Certifying the spin gap of an acyclic C₁₂H₁₄ non-Kekulé diradical in the Pariser–Parr–Pople model

The molecule is C₁₂H₁₄, with the SMILES [CH2]C=CC(=CC(=C)C=C)C([CH2])=C. Its 12 carbons, numbered in that order, have one π orbital each, and the 11 bonds are 1–2–…–7, 8–9, 10–11, 4–10, 6–8 and 10–12. The Hamiltonian is H = −t Σ hᵢⱼ + U Σ nᵢ↑nᵢ↓ + Σ Vᵢⱼ(nᵢ − 1)(nⱼ − 1), where hᵢⱼ = Σσ (c†ᵢσ cⱼσ + h.c.) hops along a bond. Here t = 2.4 eV and U = 8 eV. The geometry is idealized as flat, with bonds of 1.4 Å and 120° angles; 1–2–3–4, 2–3–4–5, 10–4–5–6, 3–4–10–11, 4–5–6–8 and 5–6–8–9 are trans. The last sum has each pair of atoms once. At r Å apart, Vᵢⱼ is the screened form U/(2√(1 + 0.6117r²)) rounded to 0.01 eV, which at the shortest distances gives 2.70 eV at 1.40 Å, 1.87 eV at 2.42 Å and 1.66 eV at 2.80 Å.

For 12 π electrons in this finite lattice model, E(S) is the lowest energy with total spin S. Which spin lies lowest, and by how much?

Bounds are rounded outwards (lower ones down, upper ones up). Gaps and ratios come from the rounded numbers.

The Hückel levels are ±5.235, ±4.224, ±3.394, ±2.159, ±1.390 and 0 (twice) eV, so 12 free electrons leave an open shell, with two in the two orbitals at 0 eV. That level is spanned by |1⟩ − |3⟩ + |5⟩ − |7⟩ and |11⟩ − |12⟩, which share no atom. Atoms 1, 3, 5, 7, 8 and 10 form one sublattice, against six in the other, so Ovchinnikov's rule suggests S = 0. The table has the first four of the seven possible spins.

S | multiplets | free electrons | E(S) ≤ (Lanczos vector)
0 | 226,512 | −32.80 | −20.626
1 | 382,239 | −32.80 | −20.531
2 | 196,625 | −30.02 | −18.769
3 | 44,044 | −25.71 | −16.227

The trial states suggest Δ = E(1) − E(0) ≈ 0.095 eV, but a positive lower bound on Δ needs a lower bound on E(1) above −20.626 eV. We minimize ⟨H⟩ over moments for which ⟨A†B⟩ is a positive semidefinite matrix, and verify the dual solution in interval arithmetic. The sector enters as ⟨A†Z⟩ = 0 for Z = Σnᵢ − 12 and the total Sᶻ − S and S⁺, which annihilate a multiplet's top state. Moments are averaged over particle–hole conjugation. Rung 0 draws A and B from 1, cᵢσ, nᵢ, nᵢ↑nᵢ↓, cᵢ↑cᵢ↓ and the spins Sᵢ, and each later rung adds a family, all together with adjoints, spin-rotated images and i ↔ j.

rung | added | moments | seconds | E(0) ≥ | E(1) ≥ | Δ ≥ | Δ ≤
0 | – | 312 and 552 | 0.3 | −32.804 | −32.804 | −12.178 | 12.273
1 | nᵢ↓cᵢ↑ on the 12 atoms | 408 and 750 | 0.6 | −23.275 | −22.742 | −2.116 | 2.744
2 | c†ᵢσ cⱼσ′ and cᵢσ cⱼσ′ on the 11 bonds | 809 and 1730 | 4.6 | −22.047 | −21.631 | −1.005 | 1.516
3 | Sᶻᵢcⱼ↑ + S⁻ᵢcⱼ↓ on the 11 bonds | 1113 and 2338 | 8.9 | −21.244 | −21.071 | −0.445 | 0.713
4 | nᵢcⱼ↑ on the 11 bonds | 1585 and 3295 | 21 | −21.173 | −20.992 | −0.366 | 0.642

No rung proves Δ > 0: the last leaves 0.461 eV between the bounds on E(1), which is 4.9 times the expected gap. The differences of each rung's two lower bounds, 0.533, 0.416, 0.173 and 0.181 eV from rung 1 on, are only estimates. At rung 2, a rotation-invariant mixture with only ⟨S²⟩ ≥ 2 has 809 moments and gives E(1) ≥ −22.040 eV, a loss of 0.409 eV. Keeping Sᶻ = 1 but dropping the condition on S⁺ gives −21.664 eV, a loss of 0.033 eV.

Some uncertified moments at rung 4, beside the trial states', are:

moment | S = 0, optimum | S = 0, trial | S = 1, optimum | S = 1, trial
⟨Sᶻ₁⟩ | 0.000 | 0.000 | 0.153 | 0.166
⟨Sᶻ₂⟩ | 0.000 | 0.000 | −0.037 | −0.059
⟨Sᶻ₃⟩ | 0.000 | 0.000 | 0.135 | 0.169
⟨Sᶻ₄⟩ | 0.000 | 0.000 | −0.013 | −0.047
⟨Sᶻ₅⟩ | 0.000 | 0.000 | 0.128 | 0.166
⟨Sᶻ₆⟩ | 0.000 | 0.000 | −0.027 | −0.050
⟨Sᶻ₇⟩ | 0.000 | 0.000 | 0.174 | 0.165
⟨Sᶻ₈⟩ | 0.000 | 0.000 | 0.013 | 0.019
⟨h₁₂⟩ | 1.406 | 1.462 | 1.401 | 1.459
⟨h₂₃⟩ | 1.052 | 0.993 | 1.056 | 0.993
⟨h₃₄⟩ | 1.117 | 1.102 | 1.102 | 1.115
⟨h₄₅⟩ | 1.115 | 1.129 | 1.121 | 1.145
⟨h₄,₁₀⟩ | 0.767 | 0.708 | 0.732 | 0.645
⟨h₅₆⟩ | 1.002 | 0.928 | 1.002 | 0.930
⟨h₆₇⟩ | 1.288 | 1.363 | 1.267 | 1.359
⟨h₆₈⟩ | 0.767 | 0.717 | 0.782 | 0.719
electrons per orbital at −2.159 | 1.870 | 1.851 | 1.857 | 1.858
electrons per orbital at −1.390 | 1.799 | 1.780 | 1.743 | 1.787
electrons per orbital at 0.000 | 1.000 | 1.000 | 1.000 | 1.000
electrons per orbital at 1.390 | 0.201 | 0.220 | 0.257 | 0.213

For the plain Hubbard model on the same graph, in units of t, the first rungs give these lower bounds on Δ.

model | E(0) ≤ | E(1) ≤ | difference | rung 1 | rung 2 | rung 3
Hubbard, U = 1t | −11.117 | −11.104 | 0.013 | −0.147 | −0.138 | −0.050
Hubbard, U = 2t | −9.068 | −9.036 | 0.032 | −0.431 | −0.361 | −0.131
Hubbard, U = 4t | −6.247 | −6.199 | 0.048 | −0.819 | −0.656 | −0.244